Raising a lower bound with T1 and T2 operators, a few at a time: 6 electrons in 5 orbitals of the molecule C=NC(O)S

The molecule C₂H₅NOS (SMILES C=NC(O)S, with its heavy atoms numbered from the left). Bond lengths in Å: C1–N 1.25; C1–H6 1.09. We keep 6 electrons in 5 atom-centred combinations of RHF/6-31G orbitals, and freeze the other 42. They are 1 = sp(C1→H6), 2 = s(H6), 3 = sp(N), 4 = p(C1), 5 = p(N).

Let a_p and b_p remove an up and a down electron from orbital p, and E_pq = a_p†a_q + b_p†b_q. Then H = Σ h_pq E_pq + ½ Σ (pq|rs) (E_pq E_rs − δ_qr E_ps) is defined by these rounded integrals, with h_pq = h_qp and (pq|rs) = (qp|rs) = (rs|pq). Any others are set to zero. That can drop small repulsion integrals, apart from their mean field, which we add to h. With that and the rounding, this H is only a model of the active space. Energies are in millihartree.
h11 = −2508, h22 = −1916, h33 = −2723, h44 = −2318, h55 = −2650, h12 = −407, h13 = 105, h14 = 1, h15 = 1, h23 = −15, h45 = −115
(11|11) = 816, (11|22) = 497, (11|33) = 301, (11|44) = 611, (11|55) = 335, (22|22) = 815, (22|33) = 212, (22|44) = 372, (22|55) = 234, (33|33) = 763, (33|44) = 313, (33|55) = 641, (44|44) = 604, (44|55) = 351, (55|55) = 731
(12|12) = 13, (13|13) = 3, (14|14) = 70, (15|15) = 2, (24|24) = 4, (34|34) = 2, (35|35) = 71, (45|45) = 6
(11|12) = 3, (11|13) = 11, (11|23) = −8, (11|45) = −16, (22|12) = 21, (22|13) = 5, (22|23) = −15, (22|45) = −6, (33|12) = −9, (33|13) = 3, (33|23) = −3, (33|35) = 2, (33|45) = −18, (44|12) = −10, (44|13) = 5, (44|23) = −6, (44|45) = −10, (55|12) = −8, (55|13) = −2, (55|23) = −4, (55|45) = −17
(13|45) = −2, (14|15) = −6, (14|24) = 4, (14|34) = −2, (14|35) = 2, (15|35) = −4, (25|35) = 2, (34|35) = −5

E₀ is the lowest energy of this finite-basis H for 6 electrons with total spin 0. ⟨H⟩ is linear in the moments γ_pq = ⟨E_pq⟩ and Γ(pq|rs) = ⟨E_pq E_rs⟩ − δ_qr γ_ps, the spin-free one- and two-electron reduced density matrices (RDMs). As H is real, we can take the state to be real, with γ_pq = γ_qp and Γ(pq|rs) = Γ(rs|pq) = Γ(qp|sr). Minimizing ⟨H⟩ over all values of the moments that meet a chosen set of necessary conditions is a semidefinite program, and gives a lower bound (the variational 2-RDM method, or bootstrap).

Our operators are the excitations E_pq, the triplet excitations M_pq = √6 b_p†a_q, the singlet pairs S_pq = b_q a_p + b_p a_q, the triplet pairs T_pq = √6 a_q a_p, the hole pairs S† and T†, and c_p = √2 a_p and c†. The square roots only clear fractions. Averaging a state over all directions of its spin leaves γ and Γ unchanged, so we always do so, for trial states too. Then γ and Γ determine the averages of our operators' products, through ⟨a_p†a_q⟩ = γ_pq/2, ⟨a_p†b_r†b_s a_q⟩ = [2Γ(pq|rs) + Γ(ps|rq)]/6 and ⟨a_p†a_r†a_s a_q⟩ = [Γ(pq|rs) − Γ(ps|rq)]/6, and the same with a and b exchanged.

The N-representability conditions that we impose are:
- Sum rules, two for the number of electrons and one for the total spin: Σ γ_pp = 6, Σ_r Γ(pq|rr) = 5γ_pq and Σ_r Γ(pr|rq) = −γ_pq.
- The square O†O has ⟨O†O⟩ ≥ 0 for every real combination O of the operators in a chosen basis, so that their moment matrix ⟨A†B⟩ is positive semidefinite. It has a block for each type of operator, and the constant 1 counts as type E. Complete blocks give the P (S, T), Q (S†, T†) and G (E, M) conditions.

For a cubic operator O, the three-body terms cancel in the anticommutator {O†, O} = O†O + OO†, which we take as its square. So ⟨{O†, O}⟩ ≥ 0 is one more condition on the same moments (Erdahl). Cubic operators in the basis get blocks of their own, with entries ⟨{A†, B}⟩. The blocks Ec and Ma hold the products E_pq c_r (spin 1/2) and M_pq a_r (spin 3/2), and if complete they give the T2 condition. Sc and Ta hold S_pq c_r (spin 1/2) and T_pq a_r (spin 3/2), and give T1. Not all are independent, as S_pq c_r + S_qr c_p + S_rp c_q = 0.

This H is small enough to diagonalize, so we do that first. To make a trial state, we take the main kets of the exact lowest state, and optimize and round their amplitudes. This trial state, which we don't normalize, gives an upper bound. In its kets, pq creates the singlet pair a_p†b_q† + a_q†b_p†, and pp creates a_p†b_p†.
ψ = 500|12 33 45⟩ + 459|11 33 45⟩ + 374|11 33 55⟩ + 367|12 33 55⟩ + 355|22 33 45⟩ + 276|12 33 44⟩ + 250|22 33 55⟩ + 247|11 33 44⟩ + 214|22 33 44⟩ + 99|11 23 55⟩ + 90|11 23 45⟩ − 75|13 22 45⟩ − 73|13 22 55⟩ + 38|11 23 44⟩ − 32|13 22 44⟩ + 29|14 25 33⟩ − 25|12 44 55⟩ − 23|33 44 55⟩ − 22|11 44 55⟩ − 21|22 44 55⟩ + 15|11 22 55⟩ + 10|11 22 45⟩ − 8|23 44 55⟩ − 5|11 22 33⟩ − 5|14 22 35⟩ + 4|11 22 44⟩
Its energy is U ≈ −9835.889, and its correlation energy, counted from the determinant of its most occupied natural orbitals, is 52. The orbitals hold 1.13, 0.91, 1.96, 0.90 and 1.10 electrons. By the gap we mean U minus the lower bound, and by a gain or loss a rise or fall of the lower bound. We also use E₀ to judge our progress and decide when to stop.

We start with every linear and quadratic operator in the basis. The bound is then −9837.967.

At each step we look for single operators or small groups that would rule out the current minimizer, and shortlist them, mainly by cheap estimates that use ψ. We try each candidate by solving again, and keep the one that raises the bound most per operator. Those that we show or work through are picked afterwards: the winner, and a sample that favours large gains and violations. Choices are made before rounding, and ties or very near ties are broken arbitrarily. Gains, losses and computed bounds follow from the rounded gaps, so a very small gain or loss shows as zero. Moments, matrix entries, weights and other diagnostics are each rounded from unrounded values, so they can disagree in the last digits, or show as zero when small. Numbers are computed in floating point unless they are called proved. Proved bounds are rounded outwards, and the windows between them come from the printed numbers, as do percentages. By the minimizer we mean the optimal moments, taken near their analytic centre if they aren't unique.

The dual solution is a certificate: it writes ⟨H⟩ as the bound plus nonnegative terms, such as weighted squares. A term's slack is its value in ψ, so the slacks add up to the gap and show where the bound, or ψ, falls short. In a tight certificate, an operator's square can therefore have a large weight only if the operator nearly annihilates ψ. A certificate's split into squares isn't unique, so squares that we quote in different places can come from different splits.

Step 1. The gap is 2.078. We try 22 candidates, and show 4.
Slack in each block or other part of the certificate, leaving out any that rounds to zero: E 1.07, M 0.32, S 0.05, S† 0.33, T† 0.31.
Terms with most slack, taking at most one from each block: the square of E25 − E41 + 0.7 E15 + 0.66 E14 + … with weight 22 has 0.7; the square of T45† + 0.15 T12† − 0.09 T13† + 0.08 T23† + … with weight 172 has 0.27; the square of M12 + 0.64 M22 + 0.49 M21 + 0.42 M45 + … with weight 39 has 0.16.
Gains from some candidates: M11a4, M21a5 and M54a5 → 0.269; M11a4 and M54a5 → 0.173; M21a5, M22a4 and M54a5 → 0.200; M22a4 and M54a5 → 0.143.
A larger group can help where its members can't. So when progress is slow, we may also add many of a block's operators at once, and repeatedly drop those that the certificate needs least. Of the groups along the way that are small enough for one step (never over 14) and keep over 15% of the gain that the pruning starts with, we take the one that gains most per operator. Blocks that are hardly violated or lack fewer than four operators are left out. A dash means that the operators added gain too little to be worth pruning, or that pruning left no such group. In block Ec the pruning starts from only 64 of the missing operators.
block | lowest eigenvalue if complete | missing operators | gain from all | group left by pruning | its gain | per operator
Ec | −0.018 | 125 | 2.042 | E14c5, E15c4, E41c4, E44c1, E51c5, E55c1 | 0.267 | 0.045
Ma | −0.015 | 50 | 1.927 | M12a4, M12a5, M22a4, M31a5, M51a2, M52a3, M54a5 | 1.108 | 0.158
Sc | −0.016 | 50 | 1.821 | S11c5, S14c2, S15c2, S24c1, S24c3, S25c1, S33c4, S34c1, S35c1, S44c5, S55c4 | 1.233 | 0.112
We keep M12a4, M12a5, M22a4, M31a5, M51a2, M52a3 and M54a5.

If a square averages to −v at the minimizer, forcing it up to zero should raise the bound by about kv²/2, where k is its stiffness. A new operator often gains more than that, since it allows other squares too. One extra solve gives the stiffness of every square: 1/k = gᵀ(∇²Φ)⁻¹g, where g is the gradient of that average with respect to the independent moments, and Φ = −μ Σ log det is the interior-point solver's barrier, summed over the blocks and scalar inequalities, at the central path's point with μ = gap/200.

Step 2. The gap is 0.970. We try 42 candidates, and show 10.
Slack by part: E 0.37, M 0.16, S 0.05, S† 0.10, T† 0.14, Ma 0.15.
The minimizer has Γ(15|51) = −0.588 (−0.594 in ψ; coefficient 2 in ⟨H⟩, counting every term with this moment). For A = M51a2, B = M52a3, C = M42a3 and D = M12a4,
⟨{A†, A}⟩ = 3γ55 + Γ(11|22) − 2Γ(11|55) − Γ(12|21) − Γ(15|51) − 2Γ(22|55) − Γ(25|52) = 0.03726
⟨{A†, B}⟩ = Γ(12|23) − Γ(13|22) + 2Γ(13|55) + Γ(15|53) = 0.21162, ⟨{B†, B}⟩ = 3γ55 + Γ(22|33) − 2Γ(22|55) − Γ(23|32) − Γ(25|52) − 2Γ(33|55) − Γ(35|53) = 1.2534
⟨{A†, C}⟩ = 2Γ(13|45) + Γ(15|43) = −0.1868, ⟨{B†, C}⟩ = 3γ45 − 2Γ(22|45) − Γ(24|52) − 2Γ(33|45) − Γ(34|53) = −1.191, ⟨{C†, C}⟩ = 3γ44 + Γ(22|33) − 2Γ(22|44) − Γ(23|32) − Γ(24|42) − 2Γ(33|44) − Γ(34|43) = 1.353
⟨{A†, D}⟩ = 3Γ(14|15) = 0.0403, ⟨{B†, D}⟩ = −Γ(14|35) − 2Γ(15|34) = 0.017, ⟨{C†, D}⟩ = −3Γ(14|34) = −0.018, ⟨{D†, D}⟩ = 3γ11 − 2Γ(11|22) − 2Γ(11|44) − Γ(12|21) − Γ(14|41) + Γ(22|44) − Γ(24|42) = 1.35
So O = A − 0.23B − 0.06C − 0.03D has ⟨{O†, O}⟩ = −0.00040, against 0.0015 in ψ.
Adding M42a3 would give the enlarged matrix the lowest eigenvalue −0.00085, whose eigenvector's square has stiffness 160000, which suggests a gain of 0.058. It gains 0.070.
Other candidates:
add | lowest eigenvector of the enlarged matrix | eigenvalue −v | eigenvector's square in ψ | k | kv²/2 | gain
M13a4 | M54a5 + 0.1 M22a4 + 0.09 M51a2 + 0.011 M13a4 + … | −0.00014 | 0.00035 | 850000 | 0.008 | 0.012
M21a4 | 0.9 M54a5 − 0.4 M51a2 + 0.1 M22a4 + 0.06 M21a4 + … | −0.00020 | 0.00037 | 130000 | 0.003 | 0.008
M21a4, M21a5, M41a2 | 0.6 M51a2 − 0.6 M41a2 − 0.4 M54a5 − 0.3 M21a4 + … | −0.0031 | 0.0021 | 7900 | 0.038 | 0.050
M22a5 | M51a2 − 0.2 M52a3 − 0.08 M12a4 − 0.05 M22a5 + … | −0.00062 | 0.0010 | 200000 | 0.038 | 0.054
M32a5 | 0.8 M51a2 − 0.5 M54a5 − 0.1 M52a3 + 0.1 M32a5 + … | −0.00062 | 0.00086 | 110000 | 0.021 | 0.052
M33a5 | M54a5 + 0.2 M51a2 + 0.1 M22a4 + 0.04 M33a5 + … | −0.00014 | 0.00038 | 780000 | 0.008 | 0.011
M41a2 | 0.8 M51a2 − 0.5 M41a2 − 0.3 M52a3 + 0.1 M54a5 + … | −0.0013 | 0.00078 | 8100 | 0.007 | 0.020
M41a3 | 0.9 M51a2 + 0.2 M54a5 − 0.2 M52a3 − 0.05 M41a3 + … | −0.00066 | 0.00082 | 200000 | 0.044 | 0.056
M51a3 | 0.9 M51a2 − 0.3 M54a5 − 0.2 M51a3 − 0.07 M22a4 + … | −0.0013 | 0.0018 | 57000 | 0.048 | 0.097
We keep M51a3, which takes two electrons from sp(C1→H6) and sp(N) and puts one into p(N). To see why M51a2 and M51a3 go together, note that M51a2|11 23 45⟩ = M51a3|11 33 45⟩. These kets have amplitudes 90 and 459 in ψ, so they cancel in M51a2 − 0.2 M51a3. Its square averages to 0.0053 in ψ, against 0.040 for M51a2 alone. The new certificate has M51a3 in the square of M51a2 − 0.42 M54a5 − 0.09 M22a4 − 0.09 M51a3 − 0.08 M52a3 + …, with weight 141, and its cross terms with M51a3 supply −3.9 of the coefficient −16 of Γ(12|55) in ⟨H⟩.

Step 3. The gap is 0.873. We try 42 candidates, and show 10.
The minimizer has Γ(15|51) = −0.587 (−0.594 in ψ; coefficient 2 in ⟨H⟩). For A = M51a2, B = M41a2, C = M52a3 and D = M12a4,
⟨{A†, A}⟩ = 3γ55 + Γ(11|22) − 2Γ(11|55) − Γ(12|21) − Γ(15|51) − 2Γ(22|55) − Γ(25|52) = 0.03771
⟨{A†, B}⟩ = 3γ45 − 2Γ(11|45) − Γ(14|51) − 2Γ(22|45) − Γ(24|52) = −0.04837, ⟨{B†, B}⟩ = 3γ44 + Γ(11|22) − 2Γ(11|44) − Γ(12|21) − Γ(14|41) − 2Γ(22|44) − Γ(24|42) = 0.0764
⟨{A†, C}⟩ = Γ(12|23) − Γ(13|22) + 2Γ(13|55) + Γ(15|53) = 0.21237, ⟨{B†, C}⟩ = 2Γ(13|54) + Γ(14|53) = −0.2980, ⟨{C†, C}⟩ = 3γ55 + Γ(22|33) − 2Γ(22|55) − Γ(23|32) − Γ(25|52) − 2Γ(33|55) − Γ(35|53) = 1.2529
⟨{A†, D}⟩ = 3Γ(14|15) = 0.0387, ⟨{B†, D}⟩ = 3Γ(14|14) = −0.031, ⟨{C†, D}⟩ = −Γ(14|35) − 2Γ(15|34) = 0.021, ⟨{D†, D}⟩ = 3γ11 − 2Γ(11|22) − 2Γ(11|44) − Γ(12|21) − Γ(14|41) + Γ(22|44) − Γ(24|42) = 1.35
So O = A − 0.5B − 0.29C − 0.04D has ⟨{O†, O}⟩ = −0.00073, against 0.0016 in ψ.
Adding M41a2 would give eigenvalue −0.0015 and stiffness 9200, so we expect 0.010. It gains 0.026.
Other candidates:
add | eigenvector | −v | in ψ | k | kv²/2 | gain
M21a5, M22a5, M23a4 | 0.7 M54a5 − 0.5 M21a5 − 0.4 M51a2 − 0.3 M12a5 + … | −0.0038 | 0.0017 | 4900 | 0.035 | 0.111
M21a5, M23a4, M31a4 | 0.8 M54a5 − 0.4 M21a5 − 0.3 M12a5 + 0.2 M22a4 + … | −0.0037 | 0.0031 | 6900 | 0.047 | 0.092
M22a5, M41a3 | M51a2 − 0.1 M51a3 + 0.1 M54a5 − 0.1 M52a3 + … | −0.0017 | 0.00073 | 83000 | 0.12 | 0.165
M31a4 | 0.9 M54a5 − 0.4 M51a2 + 0.1 M22a4 + 0.04 M31a4 + … | −0.00029 | 0.00073 | 310000 | 0.013 | 0.022
M32a4 | 0.9 M54a5 − 0.4 M51a2 + 0.1 M22a4 − 0.04 M32a4 + … | −0.00029 | 0.00072 | 310000 | 0.013 | 0.023
M33a5 | M54a5 + 0.1 M51a2 + 0.1 M22a4 + 0.04 M33a5 + … | −0.00014 | 0.00042 | 880000 | 0.009 | 0.012
M41a3 | M51a2 + 0.1 M54a5 − 0.1 M51a3 − 0.06 M41a3 + … | −0.0011 | 0.00068 | 130000 | 0.079 | 0.108
M42a3 | M51a2 − 0.1 M52a3 + 0.1 M54a5 − 0.06 M42a3 + … | −0.00089 | 0.00060 | 150000 | 0.059 | 0.078
M44a5 | 0.9 M51a2 + 0.3 M44a5 + 0.1 M54a5 − 0.08 M52a3 + … | −0.00039 | 0.00074 | 360000 | 0.027 | 0.041
We keep M41a3, which takes two electrons from sp(C1→H6) and sp(N) and puts one into p(C1). The new certificate has M41a3 in the square of M51a2 − 0.11 M52a3 − 0.1 M51a3 − 0.04 M41a3 + …, with weight 149.

Step 4. The gap is 0.765. We try 42 candidates, and show 7.
Terms with most slack: the square of E22 − 0.77 E55 + 0.74 E44 − 1.48 + … with weight 124 has 0.15; the square of M51a2 − 0.5 M54a5 − 0.11 M51a3 − 0.1 M22a4 + … with weight 133 has 0.09; the square of T45† + 0.43 T12† + 0.18 T35† − 0.16 T13† + … with weight 68 has 0.08.
The minimizer has Γ(25|52) = −0.530 (−0.525 in ψ; coefficient 0 in ⟨H⟩). For A = M54a5, B = M22a4, C = M12a5 and D = M31a4,
⟨{A†, A}⟩ = 3γ55 − Γ(44|55) − 2Γ(45|54) − 3Γ(55|55) = 0.00538
⟨{A†, B}⟩ = Γ(22|55) + 2Γ(25|52) = −0.07661, ⟨{B†, B}⟩ = 3γ22 − 3Γ(22|22) − Γ(22|44) − 2Γ(24|42) = 1.6687
⟨{A†, C}⟩ = −Γ(12|45) − 2Γ(15|42) = 0.04404, ⟨{B†, C}⟩ = −2Γ(12|45) − Γ(15|42) = −1.2499, ⟨{C†, C}⟩ = 3γ11 − 2Γ(11|22) − 2Γ(11|55) − Γ(12|21) − Γ(15|51) + Γ(22|55) − Γ(25|52) = 1.172
⟨{A†, D}⟩ = Γ(13|55) + 2Γ(15|53) = −0.0077, ⟨{B†, D}⟩ = −2Γ(12|23) − Γ(13|22) = −0.334, ⟨{C†, D}⟩ = 0, ⟨{D†, D}⟩ = 3γ33 − 2Γ(11|33) + Γ(11|44) − Γ(13|31) − Γ(14|41) − 2Γ(33|44) − Γ(34|43) = 1.44
So O = A + 0.12B + 0.09C + 0.03D has ⟨{O†, O}⟩ = −0.00013, against 0.00031 in ψ.
Adding M31a4 would give eigenvalue −0.00049 and stiffness 160000, so we expect 0.019. It gains 0.040.
Other candidates:
add | eigenvector | −v | in ψ | k | kv²/2 | gain
M11a5 | 0.9 M51a2 − 0.3 M54a5 − 0.1 M51a3 + 0.05 M11a5 + … | −0.00053 | 0.00058 | 280000 | 0.039 | 0.058
M11a5, M21a5, M33a5 | 0.5 M51a2 + 0.5 M21a5 − 0.4 M54a5 − 0.4 M33a5 + … | −0.0050 | 0.00095 | 4300 | 0.054 | 0.119
M21a5, M33a5 | 0.7 M54a5 + 0.4 M33a5 − 0.4 M21a5 − 0.4 M51a2 + … | −0.0027 | 0.0023 | 6500 | 0.024 | 0.048
M22a5 | M51a2 + 0.1 M54a5 − 0.1 M51a3 − 0.05 M22a5 + … | −0.00061 | 0.00050 | 200000 | 0.037 | 0.057
M33a5 | M54a5 + 0.1 M22a4 + 0.09 M12a5 + 0.05 M33a5 + … | −0.00018 | 0.00039 | 710000 | 0.012 | 0.017
S12c3, S22c3, S23c1 | 0.8 S22c3 + 0.4 S23c1 − 0.4 S12c3 | −0.0033 | 0.0052 | 1900 | 0.010 | 0.010
We keep M11a5, which takes two electrons from sp(C1→H6) and p(N) and puts one into sp(C1→H6).

Step 5. The gap is 0.707. We try 44 candidates, and show 10.
The minimizer has Γ(25|52) = −0.531 (−0.525 in ψ; coefficient 0 in ⟨H⟩). For A = M54a5, B = M22a4, C = M12a5 and D = M31a4,
⟨{A†, A}⟩ = 3γ55 − Γ(44|55) − 2Γ(45|54) − 3Γ(55|55) = 0.005568
⟨{A†, B}⟩ = Γ(22|55) + 2Γ(25|52) = −0.07847, ⟨{B†, B}⟩ = 3γ22 − 3Γ(22|22) − Γ(22|44) − 2Γ(24|42) = 1.6666
⟨{A†, C}⟩ = −Γ(12|45) − 2Γ(15|42) = 0.04499, ⟨{B†, C}⟩ = −2Γ(12|45) − Γ(15|42) = −1.2491, ⟨{C†, C}⟩ = 3γ11 − 2Γ(11|22) − 2Γ(11|55) − Γ(12|21) − Γ(15|51) + Γ(22|55) − Γ(25|52) = 1.1731
⟨{A†, D}⟩ = Γ(13|55) + 2Γ(15|53) = −0.0058, ⟨{B†, D}⟩ = −2Γ(12|23) − Γ(13|22) = −0.333, ⟨{C†, D}⟩ = 0, ⟨{D†, D}⟩ = 3γ33 − 2Γ(11|33) + Γ(11|44) − Γ(13|31) − Γ(14|41) − 2Γ(33|44) − Γ(34|43) = 1.435
So O = A + 0.12B + 0.09C + 0.03D has ⟨{O†, O}⟩ = −0.00010, against 0.00031 in ψ.
Adding M31a4 would give eigenvalue −0.00044 and stiffness 170000, so we expect 0.016. It gains 0.036.
Other candidates:
add | eigenvector | −v | in ψ | k | kv²/2 | gain
M13a4, M21a5 | 0.6 M54a5 − 0.5 M21a5 − 0.4 M51a2 − 0.3 M12a5 + … | −0.0044 | 0.0018 | 4100 | 0.040 | 0.075
M13a4, M21a5, M31a4 | 0.6 M54a5 − 0.5 M21a5 − 0.4 M51a2 − 0.4 M12a5 + … | −0.0057 | 0.0017 | 4600 | 0.075 | 0.118
M21a5 | 0.9 M51a2 − 0.3 M54a5 + 0.1 M21a5 − 0.1 M51a3 + … | −0.00090 | 0.0010 | 29000 | 0.012 | 0.031
M21a5, M23a5 | 0.5 M54a5 − 0.5 M21a5 − 0.5 M51a2 − 0.4 M12a5 + … | −0.0043 | 0.0016 | 3600 | 0.033 | 0.055
M21a5, M23a5, M31a4 | 0.6 M54a5 − 0.5 M21a5 − 0.5 M51a2 − 0.4 M12a5 + … | −0.0052 | 0.0015 | 4000 | 0.054 | 0.097
M22a5 | 0.9 M54a5 + 0.4 M51a2 + 0.09 M22a4 − 0.07 M22a5 + … | −0.00035 | 0.00041 | 340000 | 0.021 | 0.030
M23a5 | 0.7 M54a5 + 0.7 M51a2 − 0.08 M52a3 − 0.011 M23a5 + … | −0.00018 | 0.00031 | 1300000 | 0.021 | 0.017
M32a4 | 0.8 M54a5 − 0.6 M51a2 + 0.1 M51a3 − 0.05 M32a4 + … | −0.00045 | 0.00069 | 170000 | 0.017 | 0.037
M33a4 | 0.9 M54a5 + 0.3 M51a2 + 0.1 M33a4 + 0.1 M22a4 + … | −0.00032 | 0.00036 | 220000 | 0.011 | 0.019
We keep M13a4, M21a5 and M31a4.

Step 6. The gap is 0.589. We try 41 candidates, and show 9.
add | eigenvector | −v | in ψ | k | kv²/2 | gain
M11a4 | 0.6 M22a4 + 0.5 M11a4 + 0.4 M51a2 + 0.3 M54a5 + … | −0.00040 | 0.00057 | 57000 | 0.005 | 0.014
M13a5 | 0.8 M54a5 + 0.4 M12a5 + 0.3 M21a5 − 0.05 M13a5 + … | −0.00023 | 0.00029 | 160000 | 0.004 | 0.008
M21a4 | 0.7 M54a5 − 0.5 M12a4 − 0.5 M21a4 + 0.2 M22a4 + … | −0.0027 | 0.0012 | 5900 | 0.022 | 0.018
M21a4, M41a2 | 0.6 M41a2 + 0.4 M12a4 + 0.4 M21a4 − 0.3 M54a5 + … | −0.0048 | 0.0010 | 6500 | 0.075 | 0.063
M22a5 | 0.6 M54a5 − 0.5 M11a5 − 0.4 M21a5 − 0.4 M22a5 + … | −0.00093 | 0.00057 | 16000 | 0.007 | 0.012
M23a5 | 0.6 M12a5 + 0.6 M21a5 + 0.4 M54a5 + 0.07 M23a5 + … | −0.00036 | 0.00042 | 79000 | 0.005 | 0.007
M41a2 | 0.8 M41a2 − 0.6 M51a2 + 0.2 M52a3 − 0.07 M12a5 + … | −0.0023 | 0.00032 | 7200 | 0.019 | 0.027
M42a5 | 0.9 M54a5 + 0.4 M51a2 + 0.1 M22a4 + 0.011 M42a5 + … | −0.00011 | 0.00043 | 210000 | 0.001 | 0.003
S12c3, S22c3, S23c1 | 0.8 S22c3 + 0.4 S23c1 − 0.4 S12c3 | −0.0026 | 0.0052 | 2200 | 0.007 | 0.006
We keep M21a4 and M41a2. Note that (M21a4)†|22 33 45⟩ = −(M12a4)†|11 33 45⟩. These kets have amplitudes 355 and 459 in ψ, so they cancel in the adjoint of M21a4 + 0.77 M12a4. Its square averages to 0.19 in ψ, against 1.2 for M21a4 alone. The new certificate has M21a4 in the square of M41a2 − 0.99 M54a5 − 0.71 M51a2 + 0.45 M12a4 + 0.38 M21a4 + …, with weight 6.7, and its cross terms with M21a4 supply −5.1 of the coefficient −16 of Γ(12|55) in ⟨H⟩.

Step 7. The gap is 0.526. We try 41 candidates, and show 6.
Gains from some candidates: M23a4 → 0.019; M41a5 → 0.001; M42a3 → 0.012; M43a4 → 0.008; M44a5 → 0.021; M52a4 → 0.011.
We again add many operators at once and prune them. In block Ec the pruning starts from only 64 of the missing operators.
block | lowest eigenvalue if complete | missing operators | gain from all | group left by pruning | its gain | per operator
Ec | −0.0056 | 125 | 0.490 | E21c2, E41c4, E42c5, E43c4, E44c1, E44c3, E45c2, E51c5, E55c1 | 0.038 | 0.0042
Ma | −0.0067 | 35 | 0.375 | M12a3, M14a5, M21a3, M24a5, M31a2, M34a5, M41a5, M42a5, M43a5, M44a5, M51a4, M51a5, M52a4, M53a4 | 0.182 | 0.013
Sc | −0.0063 | 50 | 0.272 | S11c2, S11c3, S12c3, S14c5, S22c1, S22c3, S33c1, S33c2, S44c1, S44c2, S45c1, S45c2, S45c3, S55c2 | 0.066 | 0.0047
We keep M44a5, which takes two electrons from p(C1) and p(N) and puts one into p(C1).

Step 8. The gap is 0.505. We try 40 candidates.
Slack by part: E 0.19, M 0.08, S 0.01, S† 0.07, T† 0.10, Ma 0.06.
As a check, we then solve for each operator not yet in block Ma, with these gains: M11a2 → 0.001; M11a3 → 0.001; M11a4 → 0.014; M12a3 → 0.001; M13a5 → 0.009; M14a5 → 0.002; M21a2 → 0.002; M21a3 → 0.001; M22a3 → 0.001; M22a5 → 0.004; M23a4 → 0.022; M23a5 → 0.017; M24a5 → 0.001; M31a2 → 0.001; M31a3 → 0.001; M32a3 → 0.001; M32a4 → 0.005; M32a5 → 0.007; M33a4 → 0.014; M33a5 → 0.004; M34a5 → 0.003; M41a4 → 0.015; M41a5 → 0.005; M42a3 → 0.012; M42a4 → 0.006; M42a5 → 0.013; M43a4 → 0.007; M43a5 → 0.006; M51a4 → 0.007; M51a5 → 0.015; M52a4 → 0.016; M52a5 → 0.006; M53a4 → 0.007; M53a5 → 0.007.
The best of these is also the best of our candidates. We keep M23a4, which takes two electrons from sp(N) and p(C1) and puts one into s(H6).

Step 9. The gap is 0.483. We try 39 candidates, and show 10.
Terms with most slack: the square of E22 + 0.97 E44 − 0.9 E55 − 1.72 + … with weight 89 has 0.14; the square of T45† + 0.55 T12† + 0.26 T23† − 0.21 T13† + … with weight 34 has 0.06; the square of M12 − 0.92 M21 + 0.81 M22 − 0.78 M11 + … with weight 35 has 0.05.
add | eigenvector | −v | in ψ | k | kv²/2 | gain
M11a4 | 0.6 M22a4 + 0.4 M11a4 − 0.4 M21a5 − 0.3 M12a5 + … | −0.00042 | 0.00026 | 140000 | 0.012 | 0.029
M14a5, M34a5 | 0.6 M44a5 − 0.5 M54a5 − 0.4 M41a2 + 0.2 M51a2 + … | −0.00029 | 0.00060 | 42000 | 0.002 | 0.008
M22a5 | 0.6 M54a5 − 0.5 M51a2 + 0.4 M44a5 + 0.2 M22a5 + … | −0.00011 | 0.00012 | 340000 | 0.002 | 0.008
M23a5 | 0.5 M44a5 + 0.5 M21a5 + 0.5 M12a5 + 0.07 M23a5 + … | −0.00078 | 0.00042 | 81000 | 0.025 | 0.036
M33a4 | 0.6 M33a4 + 0.4 M21a5 + 0.4 M12a5 + 0.3 M12a4 + … | −0.00056 | 0.00032 | 58000 | 0.009 | 0.029
M41a4 | 0.7 M41a2 − 0.4 M44a5 − 0.3 M54a5 − 0.019 M41a4 + … | −0.00077 | 0.0010 | 20000 | 0.006 | 0.019
M41a5 | 0.7 M54a5 − 0.5 M51a2 + 0.4 M41a2 − 0.024 M41a5 + … | −0.00056 | 0.00076 | 27000 | 0.004 | 0.008
M42a3 | 0.6 M41a2 + 0.4 M12a4 − 0.3 M42a3 + 0.3 M21a4 + … | −0.00087 | 0.00062 | 14000 | 0.005 | 0.018
M53a4 | 0.9 M44a5 − 0.3 M21a4 − 0.2 M41a2 + 0.02 M53a4 + … | −0.00026 | 0.00054 | 140000 | 0.005 | 0.008
S12c3, S22c3, S23c1 | 0.8 S22c3 + 0.4 S23c1 − 0.4 S12c3 | −0.0027 | 0.0052 | 2200 | 0.008 | 0.005
We keep M23a5, which takes two electrons from sp(N) and p(N) and puts one into s(H6).

Step 10. The gap is 0.447. We try 37 candidates, and show 8.
add | eigenvector | −v | in ψ | k | kv²/2 | gain
M11a4 | 0.6 M22a4 + 0.5 M11a4 − 0.4 M12a4 − 0.3 M21a4 + … | −0.00089 | 0.00050 | 41000 | 0.016 | 0.039
M14a5 | 0.5 M41a2 + 0.5 M54a5 − 0.5 M51a2 − 0.1 M14a5 + … | −0.00013 | 0.00027 | 94000 | 0.001 | 0.004
M22a5 | 0.5 M21a5 + 0.5 M12a5 − 0.4 M22a5 − 0.4 M11a5 + … | −0.0010 | 0.00044 | 31000 | 0.016 | 0.018
M33a4 | 0.7 M33a4 + 0.4 M12a4 + 0.4 M21a4 − 0.2 M54a5 + … | −0.0013 | 0.00069 | 15000 | 0.013 | 0.039
M42a5 | 0.7 M41a2 − 0.4 M44a5 + 0.3 M21a4 − 0.03 M42a5 + … | −0.0010 | 0.0012 | 12000 | 0.006 | 0.018
M51a4 | 0.8 M54a5 − 0.4 M51a2 + 0.2 M44a5 + 0.03 M51a4 + … | −0.00087 | 0.0011 | 12000 | 0.005 | 0.011
M52a4 | 0.7 M41a2 − 0.4 M44a5 − 0.4 M54a5 + 0.03 M52a4 + … | −0.0011 | 0.0014 | 9900 | 0.006 | 0.021
S11c3, S12c3, S22c3 | 0.7 S12c3 − 0.6 S22c3 − 0.3 S11c3 | −0.0024 | 0.0058 | 1400 | 0.004 | 0.002
We keep M11a4, which takes two electrons from sp(C1→H6) and p(C1) and puts one into sp(C1→H6). Note that (M22a4)†|12 33 45⟩ = −(M11a4)†|12 33 45⟩ and (M22a4)†|14 25 33⟩ = (M11a4)†|12 33 45⟩. In ψ, |12 33 45⟩ and |14 25 33⟩ have amplitudes 500 and 29, so they cancel in the adjoint of M22a4 + 0.94 M11a4. Its square averages to 0.11 in ψ, against 1.7 for M22a4 alone. The new certificate has M11a4 in the square of M22a4 + 0.79 M11a4 + 0.76 M51a2 + 0.16 M31a4 + …, with weight 50, and its cross terms with M11a4 supply 38 of the coefficient 210 of γ13 in ⟨H⟩.

Step 11. The gap is 0.408. We try 36 candidates, and show 9.
add | eigenvector | −v | in ψ | k | kv²/2 | gain
M13a5 | 0.6 M22a4 + 0.5 M11a4 + 0.4 M54a5 − 0.1 M13a5 + … | −0.00030 | 0.00026 | 210000 | 0.009 | 0.016
M32a4 | 0.5 M51a2 + 0.4 M21a4 + 0.4 M12a4 + 0.1 M32a4 + … | −0.00034 | 0.00015 | 130000 | 0.008 | 0.017
M41a4 | 0.7 M41a2 − 0.4 M44a5 − 0.3 M54a5 − 0.03 M41a4 + … | −0.0014 | 0.0017 | 10000 | 0.010 | 0.029
M42a5 | 0.7 M41a2 − 0.4 M44a5 − 0.3 M54a5 − 0.04 M42a5 + … | −0.0014 | 0.0017 | 11000 | 0.011 | 0.024
M51a4 | 0.7 M54a5 + 0.4 M22a4 − 0.3 M51a2 + 0.04 M51a4 + … | −0.0015 | 0.0019 | 6700 | 0.008 | 0.017
M51a5 | 0.7 M41a2 − 0.4 M44a5 − 0.3 M54a5 + 0.03 M51a5 + … | −0.0015 | 0.0017 | 10000 | 0.011 | 0.029
M52a4 | 0.6 M41a2 − 0.5 M54a5 − 0.4 M44a5 + 0.04 M52a4 + … | −0.0017 | 0.0020 | 8300 | 0.012 | 0.030
M53a4 | 0.8 M44a5 − 0.3 M41a2 + 0.3 M22a4 + 0.021 M53a4 + … | −0.00029 | 0.00047 | 190000 | 0.008 | 0.014
S11c3, S12c3, S22c3 | 0.7 S12c3 − 0.6 S22c3 − 0.4 S11c3 | −0.0036 | 0.0058 | 1000 | 0.006 | 0.004
We keep M52a4, which takes two electrons from s(H6) and p(C1) and puts one into p(N).

Step 12. The gap is 0.378. We try 34 candidates, and show 7.
Slack by part: E 0.177, M 0.031, S 0.015, S† 0.045, T† 0.042, Ma 0.068.
add | eigenvector | −v | in ψ | k | kv²/2 | gain
M13a5 | 0.6 M22a4 + 0.5 M11a4 + 0.3 M54a5 − 0.1 M13a5 + … | −0.00031 | 0.00025 | 200000 | 0.010 | 0.016
M32a4 | 0.6 M51a2 + 0.4 M21a4 + 0.4 M12a4 + 0.1 M32a4 + … | −0.00028 | 0.00012 | 140000 | 0.005 | 0.014
M33a5 | 0.5 M22a4 − 0.4 M44a5 + 0.4 M11a4 − 0.3 M33a5 + … | −0.00020 | 0.00021 | 340000 | 0.007 | 0.010
M41a4 | 0.7 M54a5 − 0.5 M44a5 + 0.3 M41a2 − 0.019 M41a4 + … | −0.000072 | 0.00018 | 240000 | 0.001 | 0.002
M42a3 | 0.7 M41a2 − 0.3 M42a3 + 0.3 M12a4 + 0.3 M21a4 + … | −0.00044 | 0.00041 | 17000 | 0.002 | 0.006
M51a5 | 0.7 M54a5 − 0.5 M44a5 + 0.4 M41a2 + 0.021 M51a5 + … | −0.000081 | 0.00020 | 220000 | 0.001 | 0.002
S11c3, S12c3, S22c3 | 0.7 S12c3 − 0.6 S22c3 − 0.4 S11c3 | −0.0026 | 0.0058 | 1100 | 0.004 | 0.003
We keep M13a5, which takes two electrons from sp(N) and p(N) and puts one into sp(C1→H6).

Step 13. The gap is 0.362. We try 33 candidates, and show 8.
add | eigenvector | −v | in ψ | k | kv²/2 | gain
M22a5 | 0.4 M11a5 + 0.4 M22a5 + 0.4 M41a2 − 0.4 M54a5 + … | −0.000054 | 0.00016 | 200000 | <0.001 | 0.001
M32a4 | 0.5 M21a5 + 0.4 M12a5 − 0.4 M51a2 − 0.1 M32a4 + … | −0.00028 | 0.00013 | 170000 | 0.007 | 0.016
M33a5 | 0.5 M44a5 + 0.4 M33a5 + 0.4 M54a5 − 0.3 M41a2 + … | −0.000047 | 0.00016 | 220000 | <0.001 | 0.001
M34a5, M43a5 | 0.5 M21a5 + 0.4 M12a5 + 0.4 M12a4 − 0.3 M44a5 + … | −0.00026 | 0.00044 | 9600 | <0.001 | 0.005
M41a5 | 0.8 M54a5 + 0.4 M22a4 + 0.3 M11a4 − 0.008 M41a5 + … | −0.000066 | 0.00017 | 300000 | 0.001 | 0.001
M42a3 | 0.8 M41a2 − 0.3 M42a3 + 0.3 M12a4 + 0.3 M21a4 + … | −0.00044 | 0.00039 | 18000 | 0.002 | 0.005
M51a4 | 0.8 M54a5 + 0.4 M22a4 + 0.3 M11a4 + 0.01 M51a4 + … | −0.000076 | 0.00019 | 240000 | 0.001 | 0.002
M53a5 | 0.8 M44a5 − 0.4 M54a5 − 0.2 M41a2 + 0.009 M53a5 + … | −0.00014 | 0.00026 | 270000 | 0.003 | 0.004
We keep M32a4, which takes two electrons from s(H6) and p(C1) and puts one into sp(N).

In tables, O combines the new operators, and perhaps some already in the basis, so that its square has a negative average at the minimizer.

Steps 14 to 17, showing only what we keep:
step | gap | add | O | ⟨{O†, O}⟩ | in ψ | gain
14 | 0.346 | M32a5 | (no short one found with round coefficients and a sizeable violation) | – | – | 0.008
15 | 0.338 | M43a5 | M44a5 − 0.11 M11a5 − 0.09 M21a4 − 0.014 M43a5 + 0.01 M31a4 | −0.000075 | 0.00031 | 0.010
16 | 0.328 | M42a3 | (no short one found with round coefficients and a sizeable violation) | – | – | 0.008
17 | 0.320 | M22a5 | (no short one found with round coefficients and a sizeable violation) | – | – | 0.008

Step 18. The gap is 0.312. We try 34 candidates, and show 6.
Terms with most slack: the square of E44 − 0.81 E55 + 0.73 E22 − 1.63 + … with weight 103 has 0.13; the square of M22a4 + 0.72 M11a4 − 0.6 M21a5 − 0.47 M12a5 + … with weight 61 has 0.034.
Gains from some candidates: M31a2 and M34a5 → 0.001; M34a5 → 0.000; M41a5 → 0.000; M42a4 → 0.001; M42a5 and M51a4 → 0.001; M51a4 → 0.001.
We again add many operators at once and prune them. In block Ec the pruning starts from only 64 of the missing operators.
block | lowest eigenvalue if complete | missing operators | gain from all | group left by pruning | its gain | per operator
Ec | −0.0035 | 125 | 0.276 | – | – | –
Ma | −0.0037 | 24 | 0.161 | M11a2, M12a3, M14a5, M21a3, M24a5, M31a2, M34a5, M41a5, M42a4, M42a5, M51a4, M51a5, M53a4, M53a5 | 0.114 | 0.0081
Sc | −0.0050 | 50 | 0.111 | S11c2, S12c3, S22c1, S22c3, S33c2, S44c1, S44c2, S45c2, S55c1, S55c2 | 0.059 | 0.0059
We keep M11a2, M12a3, M14a5, M21a3, M24a5, M31a2, M34a5, M41a5, M42a4, M42a5, M51a4, M51a5, M53a4 and M53a5.

Steps 19 to 22, showing only what we keep:
step | gap | add | O | ⟨{O†, O}⟩ | in ψ | gain
19 | 0.198 | M31a3 | (no short one found with round coefficients and a sizeable violation) | – | – | 0.027
20 | 0.171 | M11a3 | (no short one found with round coefficients and a sizeable violation) | – | – | 0.009
21 | 0.162 | M22a3 | (no short one found with round coefficients and a sizeable violation) | – | – | 0.006
22 | 0.156 | M32a3 | (no short one found with round coefficients and a sizeable violation) | – | – | 0.002

At steps 14 and 22 we also tried adding many operators at once and pruning them, but got no better small group. With 44 operators added, the bound is −9836.043 and the gap is 0.154. We stop here to keep the program small.

To judge what completing one block would gain, we can add up kv²/2 over the negative eigenvectors that it would have at the last minimizer:
block | lowest eigenvalue | Σ kv²/2 | gain
Ec | −0.00073 | 0.17 | 0.118
Ma | −0.00013 | 0.001 | 0.003
Sc | −0.00046 | 0.016 | 0.020
Ta | 0 | 0 | 0.000
Completing every cubic block would leave a gap of 0.036.

To see which of the first 18 choices still matter, we take each out of the final basis in turn:
operators | gain when added | loss if removed now
M12a4, M12a5, M22a4, M31a5, M51a2, M52a3, M54a5 | 1.108 | 0.122
M51a3 | 0.097 | 0.003
M41a3 | 0.108 | 0.002
M11a5 | 0.058 | 0.003
M13a4, M21a5, M31a4 | 0.118 | 0.025
M21a4, M41a2 | 0.063 | 0.017
M44a5 | 0.021 | 0.008
M23a4 | 0.022 | 0.002
M23a5 | 0.036 | 0.003
M11a4 | 0.039 | 0.001
M52a4 | 0.030 | 0.052
M13a5 | 0.016 | 0.001
M32a4 | 0.016 | 0.005
M32a5 | 0.008 | 0.001
M43a5 | 0.010 | 0.058
M42a3 | 0.008 | 0.003
M22a5 | 0.008 | 0.002
M11a2, M12a3, M14a5, M21a3, M24a5, M31a2, M34a5, M41a5, M42a4, M42a5, M51a4, M51a5, M53a4, M53a5 | 0.114 | 0.157

Call an orbital full if it holds over 1.5 electrons in ψ, empty if under 0.5, and otherwise half-full. This is what the bound loses when a whole class of operators is taken out of the basis, leaving aside the constant and any linear operators:
block | takes electrons from | puts them into | operators | loss
Ma | half-full, half-full | half-full | 21 | 1.337
Ma | full, half-full | half-full | 15 | 0.633
Ma | half-full, half-full | full | 6 | 0.160
Ma | full, half-full | full | 2 | 0.017

The sum-of-squares certificate for the conditions that we chose, rounded to rational numbers and verified in exact arithmetic, proves E₀ ≥ −9836.044. These are some of its main squares:
weight | operator | slack
47 | M54a5 − 0.61 M21a5 + 0.57 M41a2 − 0.49 M12a5 + … | 0.012
42 | M31a2 + 0.68 M34a5 + 0.5 M52a4 + 0.38 M42a5 + … | 0.003
39 | M51a2 − 0.64 M11a5 + 0.54 M12a4 + 0.51 M21a4 + … | 0.006
34 | M43a5 − 0.77 M12a3 − 0.68 M21a3 − 0.66 M24a5 + … | 0.024
25 | M11a2 + 0.53 M34a5 − 0.51 M31a3 − 0.36 M32a3 + … | 0.004
25 | M44a5 + 0.66 M21a5 + 0.64 M12a5 − 0.52 M41a2 + … | 0.008
Note that M12a5|22 33 45⟩ = −M21a5|11 33 45⟩. These kets have amplitudes 355 and 459 in ψ, so they cancel in M12a5 + 0.77 M21a5. Its square averages to 0.19 in ψ, against 1.2 for M12a5 alone.

With the trial state, we have proved −9836.044 ≤ E₀ ≤ −9835.889, a window of 0.155, or 0.30% of ψ's correlation energy. Our earlier diagonalization gave E₀ ≈ −9835.917, so the lower bound is off by 0.127 and the upper by 0.028.